Which orbitals give the best lower bound from a few operators: one C–C π bond and one C–H σ bond of 1,4-pentadiene with its C4–C5 bond stretched to 1.75 Å

1,4-pentadiene (C₅H₈, SMILES C=CCC=C, with its heavy atoms numbered from the left), with its C4–C5 bond stretched from 1.32 to 1.75 Å. Bond lengths in Å: C5–H13 1.08. We keep 4 electrons in 4 atom-centred combinations of RHF/6-31G* orbitals, and freeze the other 34. They are 1 = sp(C5→H13), 2 = s(H13), 3 = p(C4), 4 = p(C5).

Let a_p and b_p remove an up and a down electron from orbital p, and E_pq = a_p†a_q + b_p†b_q. Then H = Σ h_pq E_pq + ½ Σ (pq|rs) (E_pq E_rs − δ_qr E_ps) is defined by these rounded integrals, with h_pq = h_qp and (pq|rs) = (qp|rs) = (rs|pq). Any others are set to zero. That can drop small repulsion integrals. With that and the rounding, this H is only a model of the active space. Energies are in millihartree.
h11 = −1807, h22 = −1439, h33 = −1060, h44 = −1540, h12 = −448, h14 = 1, h34 = −56
(11|11) = 818, (11|22) = 506, (11|33) = 264, (11|44) = 580, (22|22) = 815, (22|33) = 201, (22|44) = 367, (33|33) = 582, (33|44) = 278, (44|44) = 558
(12|12) = 14, (14|14) = 65, (24|24) = 5, (34|34) = 5
(11|12) = 9, (11|34) = −21, (22|12) = 22, (22|34) = −7, (33|12) = −4, (33|34) = −16, (44|12) = −7, (44|34) = −14
(13|14) = −6, (14|24) = 5

E₀ is the lowest energy of this finite-basis H for 4 electrons with total spin 0. ⟨H⟩ is linear in the moments γ_pq = ⟨E_pq⟩ and Γ(pq|rs) = ⟨E_pq E_rs⟩ − δ_qr γ_ps, the spin-free one- and two-electron reduced density matrices (RDMs). As H is real, we can take the state to be real, with γ_pq = γ_qp and Γ(pq|rs) = Γ(rs|pq) = Γ(qp|sr). Minimizing ⟨H⟩ over all values of the moments that meet a chosen set of necessary conditions is a semidefinite program, and gives a lower bound (the variational 2-RDM method, or bootstrap).

Our operators are the excitations E_pq, the triplet excitations M_pq = √6 b_p†a_q, the singlet pairs S_pq = b_q a_p + b_p a_q, the triplet pairs T_pq = √6 a_q a_p, the hole pairs S† and T†, and c_p = √2 a_p and c†. The square roots only clear fractions. Averaging a state over all directions of its spin leaves γ and Γ unchanged, so we always do so, for trial states too. Then γ and Γ determine the averages of our operators' products. Normal ordering gives
⟨E_pq†E_rs⟩ = δ_pr γ_qs + Γ(qp|rs)
⟨M_pq†M_rs⟩ = 3δ_pr γ_qs − Γ(qp|rs) − 2Γ(qs|rp)
⟨S_pq†S_rs⟩ = Γ(pr|qs) + Γ(ps|qr)

The N-representability conditions that we impose are:
- Sum rules, two for the number of electrons and one for the total spin: Σ γ_pp = 4, Σ_r Γ(pq|rr) = 3γ_pq and Σ_r Γ(pr|rq) = 0.
- Box bounds: 0 ≤ γ_pp ≤ 2, 0 ≤ Γ(pp|qq) ≤ 4, and any other γ is within ±1 and Γ within ±2.
- ⟨A†A⟩ ≥ 0 for each single operator A above.
- The square O†O has ⟨O†O⟩ ≥ 0 for every real combination O of the operators in a chosen basis, so that their moment matrix ⟨A†B⟩ is positive semidefinite. It has a block for each type of operator, and the constant 1 counts as type E. Complete blocks give the P (S, T), Q (S†, T†) and G (E, M) conditions.

This H is small enough to diagonalize, so we do that first. To make a trial state, we take the main kets of the exact lowest state, and optimize and round their amplitudes. This trial state, which we don't normalize, gives an upper bound. In its kets, pq creates the singlet pair a_p†b_q† + a_q†b_p†, and pp creates a_p†b_p†.
ψ = 50|12 34⟩ + 47|11 34⟩ + 35|22 34⟩ + 27|12 44⟩ + 25|11 44⟩ + 23|11 33⟩ + 22|12 33⟩ + 21|22 44⟩ + 14|22 33⟩ + 3|14 23⟩
Its energy is U ≈ −4523.707, and its correlation energy, counted from the determinant of its most occupied natural orbitals, is 63. The orbitals hold 1.12, 0.88, 0.96 and 1.04 electrons. By the gap we mean U minus the lower bound, and by a gain or loss a rise or fall of the lower bound. We also solve with complete blocks beforehand, and use that bound and E₀ to judge our progress and decide when to stop.

We start with these operators in the basis:
Complete blocks: S†, T†
The bound is then −4771.9.

A complete block is the same condition in any orbitals, but a few operators are not, and nor are the box bounds. We add up to 13 operators in these orbitals, and then start again in localized orbitals that span the same space. To set that budget, we made a first run in each set of orbitals, not shown here. Each could go past 11 operators while its gap was still large, but had to stop once it had 23 or more. They added 14 and 13 respectively. We took the smallest number, but at least 11. At each step we look for single operators or small groups that would rule out the current minimizer, and shortlist them, mainly by cheap estimates that use ψ. We try each candidate by solving again, and keep the one that raises the bound most per operator. Those that we show or work through are picked afterwards: the winner, and a sample that favours large gains and violations. Choices are made before rounding, and ties or very near ties are broken arbitrarily. Gains, losses and computed bounds follow from the rounded gaps, so a very small gain or loss shows as zero. Moments, matrix entries, weights and other diagnostics are each rounded from unrounded values, so they can disagree in the last digits, or show as zero when small. Numbers are computed in floating point unless they are called proved. Proved bounds are rounded outwards, and the windows between them come from the printed numbers, as do percentages. By the minimizer we mean the optimal moments, taken near their analytic centre if they aren't unique.

The dual solution is a certificate: it writes ⟨H⟩ as the bound plus nonnegative terms, such as weighted squares. A term's slack is its value in ψ, so the slacks add up to the gap and show where the bound, or ψ, falls short. In a tight certificate, an operator's square can therefore have a large weight only if the operator nearly annihilates ψ. A certificate's split into squares isn't unique, so squares that we quote in different places can come from different splits.

Step 1. The gap is 248.2. We try 22 candidates, and show 11.
Terms with most slack, taking at most one from each block: the square of M13 with weight 57 has 68; the square of S22† + 0.55 S33† − 0.36 S34† − 0.21 S11† + … with weight 31 has 53.
(a) The minimizer has Γ(11|12) = 0.95 (0.56 in ψ; coefficient 18 in ⟨H⟩, counting every term with this moment), Γ(11|11) = 0.06 (0.54 in ψ), Γ(11|22) = 0.04 (0.58 in ψ) and Γ(12|21) = 0.04. For O = S11 − S12,
⟨O†O⟩ = 2Γ(11|11) + [Γ(11|22) + Γ(12|21)] − 4Γ(11|12) = 0.12 + 0.08 − 3.80 = −3.60, against less than 0.01 in ψ.
Adding S11 and S12 gains 78.7.
(b) The minimizer has Γ(12|22) = 0.97 (0.42 in ψ; coefficient 44 in ⟨H⟩), γ11 = 1.01, γ12 = 1.00, γ22 = 0.99 and Γ(22|22) = 0. For O = E21 − E22,
⟨O†O⟩ = [γ11 + Γ(12|21)] + [γ22 + Γ(22|22)] − 2[γ12 + Γ(12|22)] = 1.05 + 0.99 − 3.94 = −1.90, against 0.09 in ψ.
Adding E21 and E22 gains 131.6.
Gains from other candidates: E11 and E12 → 69.2; E11, E12 and E43 → 84.1; M13 and M14 → 74.7; M23 and M24 → 115.5; M31 and M32 → 170.1; M31 and M42 → 91.3; M32 and M41 → 97.3; S12 and S22 → 142.8; S33 and S34 → 160.1.
We keep M31 and M32. The operator M31 − 1.1 M32 takes an electron from the antibonding combination of sp(C5→H13) and s(H13), φ1 − 1.1φ2 (where φ_p is orbital p), which holds only 0.017 electrons. So its square averages to only 0.051 in ψ, against 1.7 for M31 alone. The new certificate has M31 in the square of M32 − 0.9 M31, with weight 48, and its cross terms with M31 supply −259 of the coefficient −896 of γ12 in ⟨H⟩.

Step 2. The gap is 78.1. We try 23 candidates, and show 10.
Slack in each block or other part of the certificate, leaving out any that rounds to zero: M 2, S† 60, T† 16.
Terms with most slack: the square of S22† + 0.66 S12† + 0.44 S44† + 0.37 S11† + … with weight 48 has 27; the square of T14† + 0.64 T24† + 0.26 T23† + 0.16 T13† + … with weight 54 has 12.
(a) The minimizer has Γ(13|24) = −0.75 (0.00 in ψ; coefficient 0 in ⟨H⟩) and Γ(13|14) = 0.57 (0.00 in ψ; coefficient −12 in ⟨H⟩). For A = M32, B = M14 and C = M31,
⟨A†A⟩ = 3γ22 − 2Γ(22|33) − Γ(23|32) = 1.32
⟨A†B⟩ = −2Γ(13|24) − Γ(14|23) = 2.24, ⟨B†B⟩ = 3γ44 − 2Γ(11|44) − Γ(14|41) = 1.89
⟨A†C⟩ = 3γ12 − 2Γ(12|33) − Γ(13|32) = 1.47, ⟨B†C⟩ = −3Γ(13|14) = −1.70, ⟨C†C⟩ = 3γ11 − 2Γ(11|33) − Γ(13|31) = 1.63
So O = A − 0.9B − 0.8C has ⟨O†O⟩ = −4.9, against 1.2 in ψ.
Adding M14 gains 17.0.
(b) The minimizer has Γ(13|24) = −0.75 (0.00 in ψ; coefficient 0 in ⟨H⟩) and Γ(13|14) = 0.57 (0.00 in ψ; coefficient −12 in ⟨H⟩). For A = E13, B = E42 and C = E41,
⟨A†A⟩ = γ33 + Γ(13|31) = 0.13
⟨A†B⟩ = Γ(13|24) = −0.75, ⟨B†B⟩ = γ22 + Γ(24|42) = 0.26
⟨A†C⟩ = Γ(13|14) = 0.57, ⟨B†C⟩ = γ12 + Γ(14|42) = 0.47, ⟨C†C⟩ = γ11 + Γ(14|41) = 0.70
So O = A + 0.9B − 0.6C has ⟨O†O⟩ = −1.9, against 0.50 in ψ.
Adding E13, E41 and E42 gains 15.3.
Gains from other candidates: E13 and E42 → 11.4; M14, M23 and M24 → 21.1; M23 → 12.0; M23, M24 and M41 → 19.3; M24 → 16.4; M42 → 1.3; S12, S22 and S34 → 22.7; S22, S33 and S34 → 17.8.
We keep M14, which moves an electron from p(C5) to sp(C5→H13) and flips its spin.

Step 3. The gap is 61.1. We try 22 candidates, and show 9.
(a) The minimizer has Γ(22|22) = 0.01 (0.30 in ψ), Γ(11|11) = 0.65 and Γ(12|12) = 0.33. For O = S22 − 0.4 S11,
⟨O†O⟩ = 2Γ(22|22) + 0.32Γ(11|11) − 1.6Γ(12|12) = 0.02 + 0.21 − 0.53 = −0.30, against 0.13 in ψ.
Adding S11 and S22 gains 11.7.
(b) The minimizer has Γ(12|34) = 1.08 (0.81 in ψ; coefficient 0 in ⟨H⟩) and Γ(22|44) = 1.21 (0.93 in ψ). For A = M42, B = M41 and C = M32,
⟨A†A⟩ = 3γ22 − 2Γ(22|44) − Γ(24|42) = 0.63
⟨A†B⟩ = 3γ12 − 2Γ(12|44) − Γ(14|42) = 1.32, ⟨B†B⟩ = 3γ11 − 2Γ(11|44) − Γ(14|41) = 2.26
⟨A†C⟩ = −2Γ(22|34) − Γ(23|42) = −0.49, ⟨B†C⟩ = −2Γ(12|34) − Γ(14|32) = −1.60, ⟨C†C⟩ = 3γ22 − 2Γ(22|33) − Γ(23|32) = 1.31
So O = A − 0.9B − 0.6C has ⟨O†O⟩ = −0.58, against 0.48 in ψ.
Adding M41 and M42 gains 4.0, and separately they gain 2.0 and 3.5.
(c) The minimizer has Γ(11|33) = 1.37 (1.09 in ψ) and Γ(22|34) = 0.47 (0.70 in ψ; coefficient −14 in ⟨H⟩). For A = M31, B = M42 and C = M32,
⟨A†A⟩ = 3γ11 − 2Γ(11|33) − Γ(13|31) = 1.63
⟨A†B⟩ = −2Γ(12|43) − Γ(13|42) = −1.03, ⟨B†B⟩ = 3γ22 − 2Γ(22|44) − Γ(24|42) = 0.63
⟨A†C⟩ = 3γ12 − 2Γ(12|33) − Γ(13|32) = 1.46, ⟨B†C⟩ = −2Γ(22|34) − Γ(23|42) = −0.49, ⟨C†C⟩ = 3γ22 − 2Γ(22|33) − Γ(23|32) = 1.31
So O = A + 0.8B − 0.7C has ⟨O†O⟩ = −0.47, against 0.41 in ψ.
Adding M42 gains 3.5.
Gains from other candidates: E21 and E22 → 2.6; E21, E22 and E44 → 6.9; E22, E43 and E44 → 4.2; M11 and M12 → 8.7; M34 → 0.0; S12 and S22 → 7.5.
We keep S11 and S22. To see why S22 and S11 go together, note that S22|22 34⟩ = S11|11 34⟩. These kets have amplitudes 35 and 47 in ψ, so they cancel in S22 − 0.74 S11. Its square averages to 0.0030 in ψ, against 0.60 for S22 alone. The new certificate has S11 in the square of S22 − 0.72 S11, with weight 83.

Step 4. The gap is 49.4. We try 26 candidates, and show 9.
(a) The minimizer has Γ(33|33) = 0 (0.17 in ψ), Γ(33|34) = 0.39, Γ(33|44) = 0.92 and Γ(34|43) = 0.92. For O = S33 − 0.4 S34,
⟨O†O⟩ = 2Γ(33|33) + 0.16[Γ(33|44) + Γ(34|43)] − 1.6Γ(33|34) = 0.00 + 0.29 − 0.62 = −0.33, against 0.006 in ψ.
Adding S33 and S34 gains 10.5, and separately they gain 0.9 and 0.8.
(b) The minimizer has Γ(22|44) = 1.22 (0.93 in ψ) and Γ(23|24) = −0.09 (0.00 in ψ; coefficient 0 in ⟨H⟩). For A = M24, B = M31, C = M32 and D = M14,
⟨A†A⟩ = 3γ44 − 2Γ(22|44) − Γ(24|42) = 1.51
⟨A†B⟩ = −Γ(13|24) − 2Γ(14|23) = −0.12, ⟨B†B⟩ = 3γ11 − 2Γ(11|33) − Γ(13|31) = 1.50
⟨A†C⟩ = −3Γ(23|24) = 0.28, ⟨B†C⟩ = 3γ12 − 2Γ(12|33) − Γ(13|32) = 1.60, ⟨C†C⟩ = 3γ22 − 2Γ(22|33) − Γ(23|32) = 1.71
⟨A†D⟩ = −2Γ(12|44) − Γ(14|42) = −1.74, ⟨B†D⟩ = −3Γ(13|14) = −0.23, ⟨C†D⟩ = −2Γ(13|24) − Γ(14|23) = −0.12, ⟨D†D⟩ = 3γ44 − 2Γ(11|44) − Γ(14|41) = 2.10
So O = A + B − 0.9C + 0.8D has ⟨O†O⟩ = −0.86, against 0.24 in ψ.
Adding M24 gains 0.9.
Gains from other candidates: E13 and E23 → 4.1; M11 and M12 → 5.3; M42 → 0.5; M43 → 0.0; S33 → 0.9; S34 → 0.8; S44 → 0.4.
We keep S33 and S34. Note that S33|12 33⟩ = S34|12 34⟩. These kets have amplitudes 22 and 50 in ψ, so they cancel in S33 − 0.44 S34. Its square averages to 0.0016 in ψ, against 0.33 for S33 alone. The new certificate has S34 in the square of S33 − 0.49 S34 + 0.07 S11 − 0.04 S22, with weight 43, and its cross terms with S34 supply −5.7 of the coefficient −12 of Γ(13|14) in ⟨H⟩.

In tables, O combines the new operators, and perhaps some already in the basis, so that its square has a negative average at the minimizer.

Step 5. The gap is 38.9. We try 25 candidates, and show 6.
Slack by part: M 3.4, S 0.7, S† 20.5, T† 14.3.
Terms with most slack: the square of T23† + 0.69 T13† + 0.33 T14† + 0.3 T24† + … with weight 36 has 10; the square of S12† + 0.79 S11† + 0.7 S22† + 0.57 S44† + … with weight 89 has 8; the square of M31 − 0.87 M32 + 0.06 M14 with weight 30 has 3.4.
The off-diagonal moments that lower the minimizer's energy most, relative to ψ, are Γ(14|14) = −0.11 (0.00 in ψ; coefficient 65 in ⟨H⟩), Γ(34|44) = 0.54 (0.44 in ψ; coefficient −28 in ⟨H⟩) and Γ(11|12) = 0.46 (0.56 in ψ; coefficient 18 in ⟨H⟩).
add | O | ⟨O†O⟩ | in ψ | gain
E22, E43, E44 | E44 − 0.7 E22 − 0.4 E43 | −0.62 | 0.25 | 9.4
M23 | M31 − 0.9 M32 + 0.7 M14 + 0.7 M23 | −0.11 | 0.40 | 0.1
M23, M41, M42 | M42 − 0.7 M41 + 0.6 M14 + 0.5 M23 | −1.2 | 0.26 | 10.6
M42 | M31 + 0.7 M42 − 0.5 M32 | −0.35 | 0.28 | 6.2
S12 | S22 − 0.7 S12 | −0.49 | 0.002 | 5.2
S44 | S44 − 0.6 S34 | −0.51 | 0.004 | 9.5
We keep S44, which takes a singlet pair from p(C5). The new certificate has S44 in the square of S22 + 0.95 S33 − 0.67 S34 + 0.44 S44 + …, with weight 33.

Step 6. The gap is 29.37. We try 25 candidates, and show 5.
add | O | ⟨O†O⟩ | in ψ | gain
E21, E22, E44 | E22 − 0.5 E21 − 0.5 E44 | −0.29 | 0.12 | 4.86
M11, M12 | M12 − 0.8 M11 | −0.46 | 0.017 | 1.84
M24 | M24 + 0.7 M14 | −0.040 | 0.25 | 0.25
S12 | S22 − 0.7 S12 + 0.5 S44 | −0.52 | 0.12 | 2.75
S14 | S33 − S34 + S44 + 0.3 S11 + 0.3 S14 | −0.027 | 0.15 | 0.00
We keep S12, which takes a singlet pair from sp(C5→H13) and s(H13). The operator S12 − 0.9 S11 takes an electron from the antibonding combination of s(H13) and sp(C5→H13), φ2 − 0.9φ1, which holds only 0.017 electrons. So its square averages to only 0.019 in ψ, against 1.2 for S12 alone. The new certificate has S12 in the square of S12 − 0.8 S22 − 0.6 S11 − 0.41 S44 + …, with weight 12.

Step 7. The gap is 26.62. We try 22 candidates, and show 9.
Slack by part: S 0.9, S† 10.3, T† 15.4.
Terms with most slack: the square of T23† + 0.84 T14† + 0.78 T13† + 0.61 T24† + … with weight 29 has 10; the square of S12† + 0.7 S22† + 0.65 S11† + 0.07 S44† + … with weight 163 has 4.4.
Off the diagonal, the energy is lowered most by Γ(11|34) = 0.930 (0.903 in ψ; coefficient −42 in ⟨H⟩), Γ(24|42) = −0.62 (−0.42 in ψ; coefficient 5 in ⟨H⟩) and Γ(12|12) = 0.34 (0.40 in ψ; coefficient 14 in ⟨H⟩).
add | O | ⟨O†O⟩ | in ψ | gain
E11, E12, E22, E44 | E44 − 0.9 E12 − 0.9 E22 + 0.6 E11 | −0.62 | 0.30 | 14.30
E11, E12, E33 | E11 − 0.7 E33 − 0.5 E12 | −0.26 | 0.17 | 5.23
E11, E33 | E33 − 0.8 E11 | −0.020 | 0.45 | 0.05
E11, E33, E43 | E11 − E33 − 0.3 E43 | −0.17 | 0.45 | 2.00
M24 | M24 + M31 + 0.8 M14 − 0.8 M32 | −0.028 | 0.31 | 0.02
M33, M34 | M34 + 0.8 M31 − 0.7 M32 − 0.6 M33 | −0.36 | 0.076 | 0.09
M34 | M31 − 0.9 M32 + 0.2 M34 | −0.015 | 0.12 | 0.00
M34, M44 | M34 + 0.8 M31 − 0.7 M32 + 0.6 M44 | −0.46 | 0.076 | 0.09
S14, S24 | S44 + 0.9 S14 − 0.8 S24 − 0.6 S34 | −0.28 | 0.022 | 0.01
We keep E11, E12, E22 and E44. The operator E11 − 1.1 E12 takes an electron from the antibonding combination of sp(C5→H13) and s(H13), φ1 − 1.1φ2, which holds only 0.017 electrons. So its square averages to only 0.047 in ψ, against 1.7 for E11 alone. The new certificate has E11 in the square of E12 − 0.83 E11 + 0.47 E22 − 0.44 E44, with weight 72.

With 13 operators added, the bound is −4536.03 and the gap is 12.32.

The sum-of-squares certificate for the conditions that we chose, rounded to rational numbers and verified in exact arithmetic, proves E₀ ≥ −4536.04. These are some of its main squares:
weight | operator | slack
164 | S12† + 0.67 S11† + 0.62 S22† + 0.03 S44† + … | 1.6
128 | S14† + 0.78 S24† − 0.04 S13† | 1.8
107 | S22 − 0.52 S11 − 0.2 S12 − 0.11 S33 + … | 0.3
The operator S12† + 0.9 S22† puts an electron into the bonding combination of sp(C5→H13) and s(H13), φ1 + 0.9φ2, which already holds 1.98 electrons. So its square averages to only 0.019 in ψ, against 1.2 for S12† alone.

With the trial state, we have proved −4536.04 ≤ E₀ ≤ −4523.70, a window of 12.34, or 20% of ψ's correlation energy. Our earlier diagonalization gave E₀ ≈ −4523.98, so the lower bound is off by 12.06 and the upper by 0.28.

Now take localized orbitals. In terms of the first set of orbitals χ, they are:
1 = σ(C5–H13) ≈ 0.75χ1 + 0.66χ2
2 = π(C4–C5) ≈ 0.68χ3 + 0.74χ4
3 = π*(C4–C5) ≈ 0.74χ3 − 0.68χ4
4 = σ*(C5–H13) ≈ 0.66χ1 − 0.75χ2
The integrals are rounded afresh, so E₀ may change a little:
h11 = −2090, h22 = −1375, h33 = −1225, h44 = −1156, h12 = 1, h14 = −127, h23 = 234
(11|11) = 707, (11|22) = 352, (11|33) = 360, (11|44) = 647, (22|22) = 399, (22|33) = 418, (22|44) = 345, (33|33) = 462, (33|44) = 354, (44|44) = 646
(12|12) = 21, (13|13) = 23, (14|14) = 155, (23|23) = 145, (24|24) = 12, (34|34) = 15
(11|14) = 10, (11|23) = −124, (22|14) = 65, (22|23) = −8, (33|14) = 73, (33|23) = 17, (44|14) = −12, (44|23) = −118
(12|13) = −22, (12|24) = 13, (12|34) = −15, (13|24) = −14, (13|34) = 17, (14|23) = −38, (24|34) = −13

As before, we first diagonalize H, solve with complete blocks, and make a trial state:
ψ = 100|11 22⟩ − 33|11 33⟩ − 9|22 44⟩ + 3|33 44⟩ + 2|11 23⟩ − 2|12 34⟩
Its energy is U ≈ −4521.563, and its correlation energy, counted from its first ket, is 64. The orbitals hold 1.98, 1.80, 0.20 and 0.02 electrons.

With the same starting basis, the bound is −4652.1.

Step 1. The gap is 130.5. We try 22 candidates, and show 7.
Terms with most slack: the square of S24† − 0.53 S34† − 0.5 S13† + 0.34 S12† + … with weight 96 has 65.
Off the diagonal, the energy is lowered most by γ23 = −0.14 (0.02 in ψ; coefficient 468 in ⟨H⟩), Γ(23|44) = 0.31 (0.00 in ψ; coefficient −236 in ⟨H⟩), Γ(14|23) = 0.39 (0.04 in ψ; coefficient −76 in ⟨H⟩) and Γ(34|34) = −1.77 (0.00 in ψ; coefficient 15 in ⟨H⟩).
add | O | ⟨O†O⟩ | in ψ | gain
E34, E43 | E34 + 0.9 E43 | −3.0 | 0.18 | 18.5
M24, M34 | M24 + M34 | −1.8 | 0.05 | 63.4
M24, M42 | M24 + 0.4 M42 | −0.83 | 0.86 | 12.8
M34, M43 | M34 − 0.9 M43 | −8.9 | 0.52 | 19.2
S23, S33 | S23 + 0.8 S33 | −0.86 | 0.22 | 47.7
S24, S34 | S24 − S34 | −1.1 | 0.02 | 57.2
S33, S44 | S44 + 0.9 S33 | −6.0 | 0.35 | 19.5
We keep M24 and M34. Since M34 takes an electron from the nearly empty σ*(C5–H13), it nearly annihilates ψ, and its square averages to only 0.043 there. The new certificate has M34 in the square of M34 + 0.75 M24, with weight 57, and its cross terms with M34 supply −171 of the coefficient −236 of Γ(23|44) in ⟨H⟩.

Step 2. The gap is 67.1. We try 22 candidates, and show 9.
Slack by part: single operators 1, M 3, S† 47, T† 16.
Terms with most slack: the square of S11† − 0.74 S14† + 0.43 S44† + 0.25 S33† + … with weight 45 has 28; the square of T12† − 0.3 T13† + 0.16 T34† + … with weight 76 has 11.
(a) The minimizer has Γ(34|34) = −1.87 (0.00 in ψ; coefficient 15 in ⟨H⟩), γ33 = 0.17, γ44 = 0.06, Γ(33|44) = 0.08 and Γ(34|43) = −0.06. For O = M34 − M43,
⟨O†O⟩ = [3γ44 − 2Γ(33|44) − Γ(34|43)] + [3γ33 − 2Γ(33|44) − Γ(34|43)] + 6Γ(34|34) = 0.08 + 0.41 − 11.22 = −10.73, against 0.6 in ψ.
Adding M43 gains 20.2.
(b) The minimizer has Γ(33|33) = 0.14 and Γ(44|44) = 0.06. For O = S33 + S44,
⟨O†O⟩ = 2Γ(33|33) + 2Γ(44|44) + 4Γ(34|34) = 0.28 + 0.12 − 7.48 = −7.08, against 0.42 in ψ.
Adding S33 and S44 gains 19.7.
(c) The minimizer has Γ(13|34) = −0.17 (0.00 in ψ; coefficient 34 in ⟨H⟩), Γ(14|33) = −0.14 (0.00 in ψ; coefficient 146 in ⟨H⟩), Γ(11|33) = 0.28 and Γ(13|31) = −0.10. For O = S34 + 0.8 S13,
⟨O†O⟩ = [Γ(33|44) + Γ(34|43)] + 0.64[Γ(11|33) + Γ(13|31)] + 1.6[Γ(13|34) + Γ(14|33)] = 0.02 + 0.12 − 0.50 = −0.36, against 0.13 in ψ.
Adding S13 and S34 gains 8.0.
Gains from other candidates: E13 and E34 → 5.9; E24 and E42 → 6.2; E34 and E43 → 20.6; M33 → 0.0; M42 → 15.3; S23 and S44 → 4.6.
We keep M43, which moves an electron from π*(C4–C5) to σ*(C5–H13) and flips its spin.

Step 3. The gap is 46.9. We try 23 candidates, and show 8.
Slack by part: single operators 0.9, M 3.3, S† 26.5, T† 16.2.
Terms with most slack: the square of S13† − 0.72 S12† + 0.23 S34† − 0.2 S24† + … with weight 135 has 13; the square of T12† − 0.44 T13† + 0.17 T34† − 0.07 T24† + … with weight 69 has 12; the square of M34 + 0.75 M24 − 0.04 M43 with weight 56 has 2.7.
Off the diagonal, the energy is lowered most by Γ(14|23) = 0.51 (0.04 in ψ; coefficient −76 in ⟨H⟩), Γ(14|14) = −0.32 (−0.18 in ψ; coefficient 155 in ⟨H⟩) and Γ(14|33) = −0.13 (0.00 in ψ; coefficient 146 in ⟨H⟩).
add | O | ⟨O†O⟩ | in ψ | gain
E14, E32 | E14 − 0.3 E32 | −0.070 | 0.16 | 2.2
M13 | M13 − 0.6 M43 | −0.20 | 0.22 | 2.7
M22 | M22 − 0.8 M24 | −0.48 | 0.011 | 0.0
M33 | M33 + M34 | −2.5 | 0.05 | 0.0
M44 | M34 − M44 | −2.5 | 0.05 | 0.0
S14, S44 | S14 − 0.9 S44 | −0.47 | 0.027 | 8.9
S33, S34 | S34 − 0.8 S33 | −1.1 | 0.26 | 0.0
S34, S44 | S34 + 0.9 S44 | −1.4 | 0.03 | 0.0
We keep S14 and S44. Since S44 takes an electron from the nearly empty σ*(C5–H13), it nearly annihilates ψ, and its square averages to only 0.032 there. The new certificate has S44 in the square of S14 − 0.33 S44, with weight 88.

Step 4. The gap is 38.0. We try 26 candidates, and show 8.
(a) The minimizer has Γ(13|43) = −0.090 (0.00 in ψ; coefficient 34 in ⟨H⟩), Γ(33|44) = 0.09 (0.00 in ψ), γ33 = 0.21, γ44 = 0.06, Γ(11|33) = 0.31, Γ(13|31) = −0.15 and Γ(34|43) = −0.06. For O = M34 − 0.9 M13,
⟨O†O⟩ = [3γ44 − 2Γ(33|44) − Γ(34|43)] + 0.81[3γ33 − 2Γ(11|33) − Γ(13|31)] + 5.4Γ(13|43) = 0.06 + 0.13 − 0.49 = −0.30, against 0.049 in ψ.
Adding M13 gains 1.4.
(b) The minimizer has Γ(14|23) = 0.57 (0.04 in ψ; coefficient −76 in ⟨H⟩). For A = E14, B = E23, C = E32 and D = E41,
⟨A†A⟩ = γ44 + Γ(14|41) = 0.07
⟨A†B⟩ = Γ(14|32) = 0.09, ⟨B†B⟩ = γ33 + Γ(23|32) = 0.21
⟨A†C⟩ = Γ(14|23) = 0.57, ⟨B†C⟩ = Γ(23|23) = −0.61, ⟨C†C⟩ = γ22 + Γ(23|32) = 1.80
⟨A†D⟩ = Γ(14|14) = −0.35, ⟨B†D⟩ = Γ(14|23) = 0.57, ⟨C†D⟩ = Γ(14|32) = 0.09, ⟨D†D⟩ = γ11 + Γ(14|41) = 1.94
So O = A − B − 0.5C + 0.4D has ⟨O†O⟩ = −1.1, against 0.22 in ψ.
Adding E14, E23, E32 and E41 gains 21.3.
Gains from other candidates: E14, E23 and E32 → 15.7; E14 and E32 → 4.1; M12 → 1.6; M31 → 3.7; S11, S22 and S33 → 2.8; S23 → 0.9.
We keep E14, E23, E32 and E41. Note that E14|22 44⟩ = E41|11 22⟩. These kets have amplitudes −9 and 100 in ψ, so they cancel in E14 + 0.09 E41. Its square averages to 0.00073 in ψ, against 0.017 for E14 alone. The new certificate has E41 in the square of E14 − 0.17 E23 + 0.15 E41 − 0.14 E32, with weight 142, and its cross terms with E41 supply 41 of the coefficient 155 of Γ(14|14) in ⟨H⟩.

Step 5. The gap is 16.71. We try 34 candidates, and show 10.
Slack by part: single operators 0.5, E 2.0, M 3.4, S 0.6, S† 8.9, T† 1.3.
Terms with most slack: the square of S11† − 0.58 S14† − 0.48 S23† + 0.3 S22† + … with weight 99 has 2.9; the square of M34 + 0.87 M24 − 0.03 M43 with weight 56 has 2.7.
(a) The minimizer has Γ(12|42) = 0.042 (0.00 in ψ; coefficient 26 in ⟨H⟩), γ22 = 1.810, γ44 = 0.041, Γ(11|22) = 3.570, Γ(12|21) = −1.78, Γ(22|44) = 0.040 and Γ(24|42) = −0.04. For O = M12 + M24,
⟨O†O⟩ = [3γ22 − 2Γ(11|22) − Γ(12|21)] + [3γ44 − 2Γ(22|44) − Γ(24|42)] − 6Γ(12|42) = 0.070 + 0.083 − 0.252 = −0.099, against 0.050 in ψ.
Adding M12 gains 3.02.
(b) The minimizer has Γ(13|43) = −0.13 (0.00 in ψ; coefficient 34 in ⟨H⟩), γ33 = 0.19, Γ(13|31) = −0.18, Γ(13|42) = 0.01, Γ(24|43) = 0.07 and Γ(34|43) = −0.01. For O = E13 + E34 − 0.5 E24,
⟨O†O⟩ = [γ33 + Γ(13|31)] + [γ44 + Γ(34|43)] + 0.25[γ44 + Γ(24|42)] + 2Γ(13|43) − Γ(13|42) − Γ(24|43) = 0.01 + 0.03 + 0.00 − 0.26 − 0.01 − 0.07 = −0.30, against 0.020 in ψ.
Adding E13, E24 and E34 gains 5.14, and separately they gain 0.00, 0.00 and 0.00.
Gains from other candidates: E13, E34 and E43 → 3.40; E33 → 1.02; M13 → 3.14; M21 → 0.31; M33 → 0.00; M42 → 0.18; S22 and S33 → 4.77; S33 → 2.51.
We keep M13, which moves an electron from π*(C4–C5) to σ(C5–H13) and flips its spin.

Step 6. The gap is 13.57. We try 38 candidates, and show 10.
(a) The minimizer has Γ(24|43) = 0.06 (0.00 in ψ; coefficient −26 in ⟨H⟩) and Γ(33|44) = 0.034 (0.005 in ψ). For A = M24, B = M34 and C = M31,
⟨A†A⟩ = 3γ44 − 2Γ(22|44) − Γ(24|42) = 0.076
⟨A†B⟩ = −2Γ(23|44) − Γ(24|43) = −0.066, ⟨B†B⟩ = 3γ44 − 2Γ(33|44) − Γ(34|43) = 0.058
⟨A†C⟩ = −Γ(13|24) − 2Γ(14|23) = −0.34, ⟨B†C⟩ = 3γ14 − Γ(13|34) − 2Γ(14|33) = −0.12, ⟨C†C⟩ = 3γ11 − 2Γ(11|33) − Γ(13|31) = 5.35
So O = A + B + 0.1C has ⟨O†O⟩ = −0.037, against 0.082 in ψ.
Adding M31 gains 0.80.
(b) The minimizer has Γ(24|34) = 0.067 (0.00 in ψ; coefficient −26 in ⟨H⟩), Γ(22|33) = 0.01, Γ(23|32) = 0.01 and Γ(44|44) = 0.04. For O = S23 − 0.8 S44,
⟨O†O⟩ = [Γ(22|33) + Γ(23|32)] + 1.28Γ(44|44) − 3.2Γ(24|34) = 0.020 + 0.051 − 0.214 = −0.143, against 0.023 in ψ.
Adding S23 gains 1.33.
(c) The minimizer has Γ(33|34) = −0.060 (0.00 in ψ; coefficient 0 in ⟨H⟩), γ33 = 0.197, γ34 = −0.004, γ44 = 0.04, Γ(33|33) = 0.190, Γ(33|44) = 0.03 and Γ(34|43) = 0.00. For O = M33 − 0.9 M34,
⟨O†O⟩ = [3γ33 − 3Γ(33|33)] + 0.81[3γ44 − 2Γ(33|44) − Γ(34|43)] − 1.8[3γ34 − 3Γ(33|34)] = 0.02 + 0.05 − 0.30 = −0.23, against 0.042 in ψ.
Adding M33 gains 0.01. The new minimizer satisfies this square mainly by moving Γ(33|34) from −0.060 to −0.007.
Gains from other candidates: E11 → 0.25; E22 → 0.35; E33 → 0.63; M42 → 0.12; M44 → 0.01; S11, S23 and S34 → 1.47; S34 → 0.00.
We keep S23, which takes a singlet pair from π(C4–C5) and π*(C4–C5). The new certificate has S23 in the square of S14 − 0.33 S44 + 0.2 S23, with weight 111.

Step 7. The gap is 12.24. We try 29 candidates, and show 7.
Terms with most slack: the square of M34 + 0.86 M24 − 0.11 M13 − 0.03 M43 with weight 57 has 2.8; the square of S12† − 0.94 S13† − 0.12 S34† + 0.1 S24† with weight 99 has 2.5; the square of E14 + 0.14 E41 − 0.12 E23 − 0.11 E32 with weight 201 has 1.7.
add | O | ⟨O†O⟩ | in ψ | gain
E11 | E23 + 0.32 E32 − 0.06 E41 − 0.03 E11 | −0.0024 | 0.0056 | 0.16
E33 | E23 + 0.3 E32 + 0.2 E33 − 0.06 E41 | −0.012 | 0.020 | 0.65
M14, M33 | M33 − 0.7 M14 | −0.077 | 0.034 | 0.24
M31 | M24 + M34 + 0.1 M31 | −0.026 | 0.082 | 0.55
M44 | M44 + 0.6 M34 | −0.051 | 0.020 | 0.00
S22, S33 | S23 + S33 + 0.3 S22 | −0.18 | 0.001 | 5.26
S33 | S23 + 0.3 S33 | −0.030 | 0.023 | 1.55
We keep S22 and S33. Note that S33|11 33⟩ = S22|11 22⟩. These kets have amplitudes −33 and 100 in ψ, so they cancel in S33 + 0.33 S22. Its square averages to less than 0.0001 in ψ, against 0.39 for S33 alone. The new certificate has S22 in the square of S33 + 0.92 S23 + 0.31 S22 + 0.1 S44 + …, with weight 56, and its cross terms with S22 supply 68 of the coefficient 145 of Γ(23|23) in ⟨H⟩.

With 13 operators added, the bound is −4528.54 and the gap is 6.98.

The sum-of-squares certificate for the conditions that we chose, rounded to rational numbers and verified in exact arithmetic, proves E₀ ≥ −4528.55. These are some of its main squares:
weight | operator | slack
293 | E14 + 0.11 E41 − 0.08 E23 − 0.07 E32 | 0.7
202 | S11† − 0.17 S14† + 0.11 S44† − 0.05 S23† + … | 0.6
55 | S33 + 0.91 S23 + 0.31 S22 + 0.12 S44 | 0.1

With the trial state, we have proved −4528.55 ≤ E₀ ≤ −4521.56, a window of 6.99, or 11% of ψ's correlation energy. Our earlier diagonalization gave E₀ ≈ −4521.91, so the lower bound is off by 6.64 and the upper by 0.35.

Each set of orbitals has its own trial state, and complete blocks would leave them gaps of 2.141 and 2.157. So to compare them, we give how far each gap is above that:
operators added, at most | atom-centred orbitals | localized orbitals
0 | 246.1 | 128.3
3 | 59.0 | 44.7
5 | 47.3 | 35.8
8 | 27.23 | 35.8
10 | 24.48 | 11.41
13 | 10.18 | 4.82